Ising model on the stacked kagome lattice, with J₁, J₁′, J₂, J₃, J₄′ and h

The infinite stacked kagome lattice consists of the integer points (x, y, z) with x and y not both even, with metric R² = x² + xy + y² + z². Each site has a spin σ = ±1, and H = Σ J σᵢσⱼ − Σ h σᵢ, counting each pair once, with couplings labelled by symmetry class.

class | R² | example | pairs per site
1 | 1 | (1,0,0) to (0,1,0), Δz = 0 | 2
1′ | 1 | (1,0,0) to (1,0,1), Δz = ±1 | 1
2 | 2 | (0,1,0) to (1,0,1) | 4
3 | 3 | (−1,0,0) to (0,1,0) | 2
4′ | 4 | (0,1,0) to (2,1,0), ends share 1 class-1 neighbour | 2

Bound the ground-state energy per site, E₀, for (J₁, J₁′, J₂, J₃, J₄′, h) = (5, 3, 2, 1, 5, 5), (4, 3, −4, 1, 3, 14), (5, 5, 1, 1, 1, 1) and (12, 12, 6, 8, 1, 16).

With spatial averages M = ⟨σ⟩ and C = ⟨σᵢσⱼ⟩, the energy per site is E = 2J₁C₁ + J₁′C₁′ + 4J₂C₂ + 2J₃C₃ + 2J₄′C₄′ − hM. An inequality that holds in every state of a small cluster can be averaged over all the cluster's symmetry images. That makes it a linear constraint on these moments in any configuration, periodic or not. Below, a, b, c, … are the values on a cluster's sites, in order, and brackets give the classes of their pairs. Each step adds a constraint that the last optimum violates, and minimizes E again. The steps were picked from a wider search, with the final certificate known.

For (5, 3, 2, 1, 5, 5), E = −5M + 10C₁ + 3C₁′ + 8C₂ + 2C₃ + 10C₄′. Term by term, E ≥ −38 at the moments (M, C₁, C₁′, C₂, C₃, C₄′) = (1, −1, −1, −1, −1, −1).
On the pair a (1,0,0), b (1,0,1) [in class 1′], L₁ = ⟨(1−a)(1−b)⟩ = 1 − 2M + C₁′ ≥ 0. It was −2 at the last optimum; now linear programming gives E ≥ −33 at (0, −1, −1, −1, −1, −1).
On the straight row a (0,1,0), b (1,1,0), c (2,1,0) [ab, bc in class 1; ac in 4′], ⟨(a+b+c)²⟩ = 3 + 4C₁ + 2C₄′ ≥ 1, as the sum is odd, so L₂ = 1 + 2C₁ + C₄′ ≥ 0. It was −2; now E ≥ −23 at (0, 0, −1, −1, −1, −1).
On (0,1,0), (2,1,0), (1,1,1) [ac, bc in 2; ab in 4′], (a+b+c)² ≥ 1 gives L₃ = 1 + 2C₂ + C₄′ ≥ 0. It was −2; now E ≥ −15 at (0, 0, −1, 0, −1, −1).
On (1,0,0), (0,1,0), (2,1,0) [ab in 1; ac in 3; bc in 4′], (a+b+c)² ≥ 1 gives L₄ = 1 + C₁ + C₃ + C₄′ ≥ 0. It was −1; now E ≥ −13 at (0, −1, −1, −1, −1, 1).
The certificate is E + 13 = (5/2)L₁ + 4L₂ + 4L₃ + 2L₄ + (1/2)(1 + C₁′), in which no term is negative. From above, a search of periodic cells suggests σ = −1 only at (1,0,0), (3,0,0), (0,1,0), (1,1,0), (0,3,0), (3,3,0), (2,1,1), (3,1,1), (1,2,1), (3,2,1), (1,3,1), (2,3,1), with periods (0,0,2), (4,0,0), (0,4,0) (24-site cell). Per cell 24 of 48, 24 of 24, 48 of 96, 24 of 48 and 48 of 48 pairs are antiparallel, and the moments are (0, 0, −1, 0, 0, −1), so E₀ = −13.
Relative to the ordering energy (a uniformly random configuration’s energy minus this one’s), 13, the gap went 192%, 154%, 77%, 15%, 0, and dropping one constraint reopens it to 38% (L₁), 62% (L₂), 62% (L₃) or 15% (L₄). The simpler choice of σ = −1 only at (1,0,0), (0,1,0), (0,3,0), (1,3,0), (1,1,1), with periods (0,0,2), (2,0,1), (−2,4,−1) (12-site cell) has moments (1/6, 0, −2/3, 0, 0, −2/3), so the certificate's nonzero terms are L₂ = 1/3, L₃ = 1/3, L₄ = 1/3 and 1 + C₁′ = 1/3, and it lies 4·(1/3) + 4·(1/3) + 2·(1/3) + (1/2)·(1/3) = 7/2 above the lower bound.

For (4, 3, −4, 1, 3, 14), E = −14M + 8C₁ + 3C₁′ − 16C₂ + 2C₃ + 6C₄′. With L₁ to L₄, E ≥ −33 at (1, 0, 1, 1, 0, −1).
On (1,0,0), (0,1,0) [in class 1], L₅ = ⟨(1−a)(1−b)⟩ = 1 − 2M + C₁ ≥ 0. It was −1; now E ≥ −29 at (1/2, 0, 0, 1, 0, −1).
On the sites of L₃, (a+b−c)² ≥ 1 gives L₆ = 1 − 2C₂ + C₄′ ≥ 0. It was −2; now E ≥ −23 at (0, −1, −1, 1, −1, 1).
On (1,0,0), (−1,1,0), (0,1,1) [ac, bc in 2; ab in 3], (a+b−c)² ≥ 1 gives L₇ = 1 − 2C₂ + C₃ ≥ 0. It was −2; now E ≥ −19 at (0, −1, −1, 1, 1, 1).
On (1,0,0), (0,1,0), (1,1,0) [all pairs in class 1], (a+b+c)² ≥ 1 gives L₈ = 1 + 3C₁ ≥ 0. It was −2; now E ≥ −49/3 at (1/3, −1/3, −1/3, 1, 1, 1).
On (1,0,0), (0,1,0), (1,1,1) [ab in 1; ac, bc in 2], (a+b−c)² ≥ 1 gives L₉ = 1 + C₁ − 2C₂ ≥ 0. It was −4/3, but (1/3, −1/3, −1/3, 1/3, −1/3, −1/3) still reaches −49/3.
On a (1,0,0), b (0,1,0), c (1,1,0), d (2,1,0), e (1,2,0) [ab, ac, bc, cd, ce, de in 1; ad, be in 3; ae, bd in 4′], ⟨(a+b+c+d+e−2)²⟩ = 9 − 20M + 12C₁ + 4C₃ + 4C₄′ ≥ 1, so L₁₀ = 2 − 5M + 3C₁ + C₃ + C₄′ ≥ 0. It was −4/3; now E ≥ −71/5 at (3/5, 1/5, 1/5, 3/5, 1/5, 1/5).
On a (1,0,0), b (0,1,0), c (2,1,0), d (1,2,0), e (1,1,1) [ab, cd in 1; ae, be, ce, de in 2; ac, bd in 3; ad, bc in 4′], ⟨(a+b+c+d−2e−1)²⟩ = 9 − 4M + 4C₁ − 16C₂ + 4C₃ + 4C₄′ ≥ 1, so L₁₁ = 2 − M + C₁ − 4C₂ + C₃ + C₄′ ≥ 0. It was −2/5; now E ≥ −14 at (1/2, 0, 0, 1/2, 1/2, 0).
The certificate is E + 14 = 3L₁ + 4L₆ + 3L₉ + (3/2)L₁₀ + (1/2)L₁₁. Take σ = −1 only at (3,0,0), (0,1,0), (1,3,0), (1,0,1), (3,1,1), (0,3,1), with periods (0,0,2), (4,0,0), (0,4,0) (24-site cell). Per cell 24 of 48, 12 of 24, 24 of 96, 12 of 48 and 24 of 48 pairs are antiparallel, which matches the optimum, so E₀ = −14.
Relative to the ordering energy, 14, the gap went 136%, 107%, 64%, 36%, 17%, 17%, 1.4%, 0, and dropping one constraint reopens it to 21% (L₁), 19% (L₆), 7.1% (L₉), 7.1% (L₁₀) or 1.4% (L₁₁). For general couplings the multipliers are J₁′ on L₁, h − 2J₁ − 2J₁′ − 2J₂ − 2J₃ − 2J₄′ on L₅, 2J₄′ − 2J₃ on L₆, (4J₁ + 2J₁′ − 2J₃ − h)/2 on L₉, (4J₁ + 2J₁′ + 4J₂ + 2J₃ + 4J₄′ − h)/4 on L₁₀ and (6J₃ + h − 4J₁ − 2J₁′ − 4J₂ − 4J₄′)/4 on L₁₁. Varying h alone, the proof holds for 14 ≤ h ≤ 20. Above 20 the structure is beaten by σ = +1 everywhere, with moments (1, 1, 1, 1, 1, 1).

For (5, 5, 1, 1, 1, 1), E = −M + 10C₁ + 5C₁′ + 4C₂ + 2C₃ + 2C₄′. With L₁ to L₁₁, E ≥ −37/3 at (0, −1/3, −1, −1, −1, 1).
On (1,0,0), (0,1,0), (1,0,1) [ab in 1; ac in 1′; bc in 2], (a+b+c)² ≥ 1 gives L₁₂ = 1 + C₁ + C₁′ + C₂ ≥ 0. It was −4/3; now E ≥ −58/7 at (1/21, −1/3, −19/21, 5/21, −11/21, −1/7).
On (1,−1,0), (−1,0,0), (0,1,0) [all pairs in class 3], (a+b+c)² ≥ 1 gives L₁₃ = 1 + 3C₃ ≥ 0. It was −4/7, but (1/21, −1/3, −19/21, 5/21, −1/3, −1/3) still reaches −58/7.
On the sites of L₁₀, ⟨(a+b+c+d+e)²⟩ = 5 + 12C₁ + 4C₃ + 4C₄′ ≥ 1, so L₁₄ = 1 + 3C₁ + C₃ + C₄′ ≥ 0. It was −2/3; now E ≥ −7 at (0, −1/3, −1, 1/3, −1/3, 1/3).
The certificate is E + 7 = (1/2)L₁ + 4L₁₂ + 2L₁₄ + (1/2)(1 + C₁′). Take σ = −1 only where 2x + y + 2z ≡ 0, 3 mod 4 (6-site cell). Per cell 8 of 12, 6 of 6, 8 of 24, 4 of 12 and 8 of 12 pairs are antiparallel, and the moments are (0, −1/3, −1, 1/3, 1/3, −1/3), so E₀ = −7.
Relative to the ordering energy, 7, the gap went 76%, 18%, 18%, 0, and dropping one constraint reopens it to 2.9% (L₁), 57% (L₁₂) or 18% (L₁₄). The simpler choice of σ = −1 only where x ≡ 0 mod 2 (3-site cell) has moments (1/3, −1/3, 1, −1/3, −1/3, 1), so the certificate's nonzero terms are L₁ = 4/3, L₁₂ = 4/3, L₁₄ = 2/3 and 1 + C₁′ = 2, and it lies (1/2)·(4/3) + 4·(4/3) + 2·(2/3) + (1/2)·2 = 25/3 above the lower bound.

For (12, 12, 6, 8, 1, 16), E = −16M + 24C₁ + 12C₁′ + 24C₂ + 16C₃ + 2C₄′. With L₁ to L₁₄, E ≥ −110/3 at (1/3, −1/3, 1/3, −1, −1/3, 1).
On a (1,0,0), b (0,1,0), c (1,1,0), d (1,0,1), e (0,1,1) [ab, ac, bc, de in 1; ad, be in 1′; ae, bd, cd, ce in 2], ⟨(a+b+c+d+e)²⟩ = 5 + 8C₁ + 4C₁′ + 8C₂ ≥ 1, so L₁₅ = 1 + 2C₁ + C₁′ + 2C₂ ≥ 0. It was −4/3; now E ≥ −26 at (2/3, 1/3, 1/3, −1, −1/3, 1).
On a (1,0,0), b (0,1,0), c (1,1,0), d (1,0,1), e (0,1,1), f (1,1,1) [ab, ac, bc, de, df, ef in 1; ad, be, cf in 1′; ae, af, bd, bf, cd, ce in 2], ⟨(a+b+c+d+e+f−1)²⟩ = 7 − 12M + 12C₁ + 6C₁′ + 12C₂ ≥ 1, so L₁₆ = 1 − 2M + 2C₁ + C₁′ + 2C₂ ≥ 0. It was −4/3; now E ≥ −170/9 at (0, 1/9, −1, −1/9, −1/3, −7/9).
On the sites of L₁₀, ⟨(a+b−c+d+e)²⟩ = 5 − 4C₁ + 4C₃ + 4C₄′ ≥ 1, so L₁₇ = 1 − C₁ + C₃ + C₄′ ≥ 0. It was −2/9; now E ≥ −56/3 at (0, 0, −1, 0, −1/3, −2/3).
The certificate is E + 56/3 = (14/3)L₁₃ + (1/2)L₁₄ + 4L₁₅ + 8L₁₆ + (3/2)L₁₇. Take σ = −1 only at (1,0,0), (3,0,0), (0,1,0), (1,1,0), (0,3,0), (1,5,0), (2,1,1), (3,1,1), (1,2,1), (1,3,1), (1,4,1), (0,5,1), with periods (0,0,2), (2,2,0), (4,−4,0) (24-site cell). Per cell 24 of 48, 24 of 24, 48 of 96, 32 of 48 and 40 of 48 pairs are antiparallel, which matches the optimum, so E₀ = −56/3.
Relative to the ordering energy, 56/3, the gap went 96%, 39%, 1.2%, 0, and dropping one constraint reopens it to 50% (L₁₃), 11% (L₁₅), 39% (L₁₆) or 1.2% (L₁₇). Dropping just L₁₄ costs nothing. For general couplings the multipliers are (2J₃ − 2J₄′)/3 on L₁₃, (J₁ − 2J₂ + J₄′)/2 on L₁₄, (4J₂ − h)/2 on L₁₅, h/2 on L₁₆, (2J₂ + 3J₄′ − J₁)/2 on L₁₇ and J₁′ − 2J₂ on (1 + C₁′). Varying h alone, the proof holds for 0 ≤ h ≤ 24.

The searches whose results were kept took 0.1 s, with candidate clusters and inequalities already listed.